An off-centre donor in a parabolic wire

The confinement has ω_x = 0.1 and ω_y = 0.1. In effective atomic units and without spin, H = ½p² + 0.005(x − 1)² + 0.005y² − 1/r. Enclose E, the lowest level with even parity under y → −y and even parity under z → −z, in the 3D continuum.

Bounds, including intermediate ones, are rounded outwards (lower ones down, upper ones up), and each ε up to which W ≥ 0 is proved is rounded down. Gaps and percentages come from the printed numbers.

Expanded, H = H₀ − 1/r with H₀ = ½p² + 0.005ρ² − 0.01x + 0.005, where ρ² = x² + y². Its normal modes have Ω = 0.1 along x; Ω = 0.1 along y, and motion along z is free. So its spectrum in the sector starts at E₀ = 0.1.

Dropping the harmonic terms leaves the Coulomb level n = 1, so E ≥ −1/2. Giving 0.495p² to the attraction puts its level n = 1 at −0.5/0.99. Then H₀ − 0.495p² starts at 0.1·√0.01 ≥ 0.0100. Together, E ≥ −0.4951. From above, the trial function e^(−λr) with nℓ, abs(m) = 1s, 0 has ⟨H⟩ = 0.5λ² − λ + 0.005 + 0.01/λ², and λ = 1 gives E ≤ −0.485.

To prove E ≥ ε, show that H − ε has no negative eigenvalue. For a share t of the kinetic energy, write H − ε = [t(p² + λ²)/2 − 1/r] + W. The bracket is diagonal in the Sturmians, which are Coulomb functions with the common exponent λ and ⟨1/r⟩ = 1. Its entries are tλn − 1, with n = radial nodes + ℓ + 1, so only the first few are negative. If W ≥ 0, then W ≥ WP(PWP)⁻¹PW for any projector P (Aronszajn), and with P on a few Sturmians that leaves a finite matrix. For one function φ, with w = ⟨s, Wφ⟩ on each Sturmian s, the determinant changes sign, so that one negative eigenvalue is lifted, if ⟨φ, Wφ⟩ + Σw²/(tλn − 1) < 0. Sturmians left out of a table have w = 0.

Take t = 0.99, λ = 1 and ε = −0.4857. Then H₀ − 0.495p² starts at 0.1·√0.01 ≥ 0.010000. That is at least ε + tλ²/2 = 0.0093, so W ≥ 0. For the single Sturmian φ with nℓ, abs(m) = 1s, 0,
  Wφ = [0.01/r − 0.0093 + 0.005ρ² − 0.01x]φ.
The table has each operator's element between s and φ at λ = 1. By scaling, w is their sum with the weights −0.0093, 0.005 and −0.01, plus 0.01 for s = φ.
s (nℓ, abs(m)) | overlap | ρ² | x | w | tλn − 1 | w²/(tλn − 1)
1s, 0 | 1 | 2 | 0 | 0.01070 | −0.01 | −0.01145
2s, 0 | −√2/2 | −3√2 | 0 | −0.01464 | 0.98 | 2.187e-4
2p, 1 | 0 | 0 | −√2 | 0.01414 | 0.98 | 2.040e-4
3s, 0 | 0 | 2√3 | 0 | 0.01732 | 1.97 | 1.523e-4
3p, 1 | 0 | 0 | √2/2 | −0.007071 | 1.97 | 2.5e-5
3d, 0 | 0 | −√6 | 0 | −0.01225 | 1.97 | 7.6e-5
4s, 0 | 0 | −1 | 0 | −0.005000 | 2.96 | 8.4e-6
4d, 0 | 0 | 1 | 0 | 0.005000 | 2.96 | 8.4e-6
The last column and ⟨φ, Wφ⟩ = 0.01070 add up to −5.7e-5 < 0. That lifts the bracket's only negative entry, so E ≥ −0.4857.

Now P takes all Sturmians with n ≤ N. The upper bound is Rayleigh–Ritz's in the same shells, with its own λ, and both are checked in interval arithmetic.
N | functions | λ | t | lower | upper | gap/binding | seconds, given λ
1 | 1 | 1 | 0.99 | −0.485651 | −0.48500 | 0.0011 | 0.01
2 | 3 | 1 | 0.99 | −0.485587 | −0.485504 | 1.4e-4 | 0.01
3 | 7 | 1 | 0.99 | −0.48557215 | −0.4855654 | 1.2e-5 | 0.01
5 | 22 | 1 | 0.99 | −0.485571812 | −0.485571776 | 6.1e-8 | 0.02
The binding energy obeys 0.585571776 ≤ E₀ − E ≤ 0.585571812, and relative gaps use its lower end. The earlier lower bounds fall short of the best upper one by 2.5% (free atom), 1.6% (shared kinetic energy) and 0.022% (one-function projection).

Perturbation theory from −1/2 adds 0.015 at first order, and −3.5833e-4 (ℓ = 0), −0.000225 (ℓ = 1) and −8.3333e-5 (ℓ = 2) at second order. Its total, −0.4856667, is below the best lower bound by 0.016% of the binding energy.

At N = 3 and λ = 1, a small t leaves more Sturmians with tλn < 1, and a large t makes W ≥ 0 fail sooner:
t | 1/(tλ) | W ≥ 0 is proved up to ε = | lower
0.1 | 10.0 | 0.0448 | none found
0.2 | 5.00 | −0.0106 | none found
0.5 | 2.00 | −0.1793 | −0.485586
0.99 | 1.01 | −0.4850 | −0.48557215
0.994 | 1.01 | −0.48926 | −0.48926

The best Ritz function's moments (uncertified), with the first trial's in brackets, are ⟨1/r⟩ ≈ 1.02 (1.00), ⟨x²⟩ ≈ 0.933 (1.00), ⟨y²⟩ ≈ 0.930 (1.00), ⟨z²⟩ ≈ 0.969 (1.00) and ⟨x⟩ ≈ 0.0381 (0). The weights of ℓ = 0, 1 and 2 are 0.99949, 4.1e-4 and 9.8e-5.

Varying a factor on the confining frequencies:
factor | E₀ | binding at least | at most
0.3 | 0.03 | 0.52865 | 0.52866
0.7 | 0.07 | 0.56279 | 0.56280
1 | 0.1 | 0.58557 | 0.58558
1.4 | 0.14 | 0.61254 | 0.61258

The sector's lowest level of H + gx is concave in g, and its slope is the mean ⟨x⟩. So the chords between lower bounds at ±g and E ≤ −0.485571776 enclose that mean.
g | lower at g | lower at −g | mean ≥ | ≤
0.003 | −0.485474723 | −0.485703382 | 0.032 | 0.044
0.0003 | −0.485560554 | −0.485583414 | 0.0374 | 0.0388
0.00003 | −0.485570670 | −0.485572956 | 0.0368 | 0.0394